Blume–Capel model on the cation lattice of the Th₃P₄ structure type, with J₁, J₂, h and D

The infinite cation lattice of the Th₃P₄ structure type has sites (1,0,−2), (−2,1,0), (2,3,0), (0,−2,1), (3,0,2), (0,2,3), repeated with periods (4,4,4), (4,−4,4) and (−4,4,4), with metric R² = x² + y² + z². Each site has a spin S = 0 or ±1, and H = Σ J SᵢSⱼ + Σ D Sᵢ² − Σ h Sᵢ, counting each pair once, with couplings labelled by symmetry class.

class | R² | example | pairs per site
1 | 14 | (−2,1,0) to (0,−2,1) | 4
2 | 20 | (−2,1,0) to (2,3,0) | 2

Bound the ground-state energy per site, E₀, for (J₁, J₂, h, D) = (2, −1, 1, 4), (3, 1, 5, 2) and (−3, 2, 1, 1).

With spatial averages M = ⟨S⟩, Q = ⟨S²⟩ and C = ⟨SᵢSⱼ⟩, the energy per site is E = 4J₁C₁ + 2J₂C₂ − hM + DQ. An inequality that holds in every state of a small cluster can be averaged over all the cluster's symmetry images. That makes it a linear constraint on these moments in any configuration, periodic or not. Below, a, b, c, … are the values on a cluster's sites, in order, and brackets give the classes of their pairs. Each step adds a constraint that the last optimum violates, and minimizes E again. The steps were picked from a wider search, with the final certificate known.

For (2, −1, 1, 4), E = −M + 4Q + 8C₁ − 2C₂. Term by term, E ≥ −11 at the moments (M, Q, C₁, C₂) = (1, 0, −1, 1).
On the site a (−2,1,0), the integer N = a has ⟨N⟩ = M and ⟨N²⟩ = Q, so N(N−1) ≥ 0 gives L₁ = −M + Q ≥ 0. It was −1 at the last optimum; now linear programming gives E ≥ −10 at (0, 0, −1, 1).
On (−2,1,0), (2,3,0) [in class 2], (a−b)(a−b−1) ≥ 0 gives L₂ = Q − C₂ ≥ 0. It was −1; now E ≥ −8 at (0, 0, −1, 0).
On (−2,1,0), (0,−2,1) [in class 1], (a+b)(a+b−1) ≥ 0 gives L₃ = −M + Q + C₁ ≥ 0. It was −1; now E ≥ −7 at (−1, 0, −1, 0).
On the sites of L₃, (a+b)(a+b+1) ≥ 0 gives L₄ = M + Q + C₁ ≥ 0. It was −2; now E ≥ −6 at (0, 1, −1, 1).
On the equilateral triangle a (1,0,−2), b (−2,1,0), c (0,−2,1) [all pairs in class 1], (a+b+c)(a+b+c−1) ≥ 0 gives L₅ = −M + Q + 2C₁ ≥ 0. It was −1; now E ≥ −3 at (−1/3, 1, −2/3, 1).
On the sites of L₅, (a+b+c)(a+b+c+1) ≥ 0 gives L₆ = M + Q + 2C₁ ≥ 0. It was −2/3; now E ≥ −2 at (0, 1, −1/2, 1).
On the sites of L₅, ab + ac + bc ≥ −1 in all 3³ states, so L₇ = 1 + 3C₁ ≥ 0. It was −1/2; now E ≥ −4/3 at (0, 2/3, −1/3, 2/3).
The certificate is E + 4/3 = 2L₂ + (3/2)L₅ + (1/2)L₆ + (4/3)L₇, in which no term is negative. From above, a search of periodic cells suggests S = −1 where x ≡ 1, 3 mod 4; S = +1 for 0; otherwise S = 0 (6-site cell). Per cell SᵢSⱼ sums to −8 over 24 and 8 over 12 pairs, which matches the optimum, so E₀ = −4/3.
Relative to the ordering energy (a uniformly random configuration’s energy minus this one’s), 8/3 + 4/3 = 4, the gap went 242%, 217%, 167%, 142%, 117%, 42%, 17%, 0, and dropping one constraint reopens it to 17% (L₂), 13% (L₅), 4.2% (L₆) or 17% (L₇). For general couplings the multipliers are −2J₂ on L₂, (2J₂ + h + D)/2 on L₅, (2J₂ − h + D)/2 on L₆ and (4J₁ − 4J₂ − 2D)/3 on L₇. Varying h alone, the proof holds for −2 ≤ h ≤ 2. Above 2 the structure is beaten by S = −1 where x ≡ 1 mod 2; otherwise S = +1 (6-site cell), with moments (1/3, 1, −1/3, 1).

For (3, 1, 5, 2), E = −5M + 2Q + 12C₁ + 2C₂. With L₁ to L₇, E ≥ −17/3 at (1/3, 1, −1/3, −1).
On the tetrahedron a (1,0,−2), b (−1,4,−2), c (−2,1,0), d (2,3,0) [ac, ad, bc, bd in class 1; ab, cd in 2], N = a+b+c+d has ⟨N⟩ = 4M and ⟨N²⟩ = 4Q + 8C₁ + 4C₂, so N(N−1) ≥ 0 gives L₈ = −M + Q + 2C₁ + C₂ ≥ 0. It was −1; now E ≥ −11/3 at (1/3, 1, −1/3, 0).
On the tetrahedron a (1,0,−2), b (−1,4,−2), c (−2,1,0), d (2,3,0), add these lines, whose means follow the arrows:
  −(a + b + c + d) → −4M
  ac + ad + bc + bd → 4C₁
  ab + cd → 2C₂
Over 3⁴ states the least sum is −2, so L₉ = 1 − 2M + 2C₁ + C₂ ≥ 0. It was −1/3; now E ≥ −19/6 at (1/6, 5/6, −1/3, 0).
The certificate is E + 19/6 = (3/2)L₅ + (5/3)L₇ + (1/2)L₈ + (3/2)L₉. Take S = 0 at (−1,4,−2), (−1,4,6); S = −1 at (4,−2,−1), (6,1,0), (2,3,0), (0,−2,1), (−5,0,2), (0,2,3), (2,−3,4), (6,−1,4), (4,2,5); otherwise S = +1, with periods (8,8,0), (8,0,8), (0,8,8) (24-site cell). Per cell SᵢSⱼ sums to −32 over 96 and 0 over 48 pairs, and the moments are (1/6, 11/12, −1/3, 0), so −19/6 ≤ E₀ ≤ −3. The gap, (3/2)·(1/12) + (1/2)·(1/12) = 1/6, comes from L₅ = 1/12 and L₈ = 1/12. The search did not close it.
Relative to the ordering energy, 4/3 + 3 = 13/3, the gap went 62%, 15%, 3.8%, and dropping one constraint widens it to 15% (L₅), 23% (L₇), 7.7% (L₈) or 15% (L₉). The simpler choice of S = −1 where x ≡ 1 mod 2; otherwise S = +1 (6-site cell) has moments (1/3, 1, −1/3, 1), so the certificate's nonzero terms are L₈ = 1 and L₉ = 2/3, and it lies (1/2)·1 + (3/2)·(2/3) = 3/2 above the lower bound.

For (−3, 2, 1, 1), E = −M + Q − 12C₁ + 4C₂. With L₁ to L₉, E ≥ −16 at (1, 1, 1, −1).
On the sites of L₂, (a+b)(a+b−1) ≥ 0 gives L₁₀ = −M + Q + C₂ ≥ 0. It was −1; now E ≥ −15 at (0, 1, 1, −1).
On (1,0,−2), (−2,1,0), (2,3,0) [ab, ac in 1; bc in 2], (2b+2c−3a)(2b+2c−3a−1) ≥ 0 gives L₁₁ = −M + 17Q − 24C₁ + 8C₂ ≥ 0. It was −15; now E ≥ −8 at (1, 1, 1, 1).
The certificate is E + 8 = (1/2)L₁₁ + (1/2)(1 − M) + (15/2)(1 − Q). Take S = +1 everywhere. Per cell SᵢSⱼ sums to 24 over 24 and 12 over 12 pairs, which matches the optimum, so E₀ = −8.
Relative to the ordering energy, 2/3 + 8 = 26/3, the gap went 92%, 81%, 0, and dropping one constraint reopens it to 81% (L₁₁). For general couplings the multipliers are J₂/4 on L₁₁, (4h − J₂)/4 on (1 − M), (17J₂ − 4D)/4 on (1 − Q) and −4J₁ − 6J₂ on (1 − C₁). Varying D alone, the proof holds for D ≤ 17/2.

The searches whose results were kept took 0.5 s.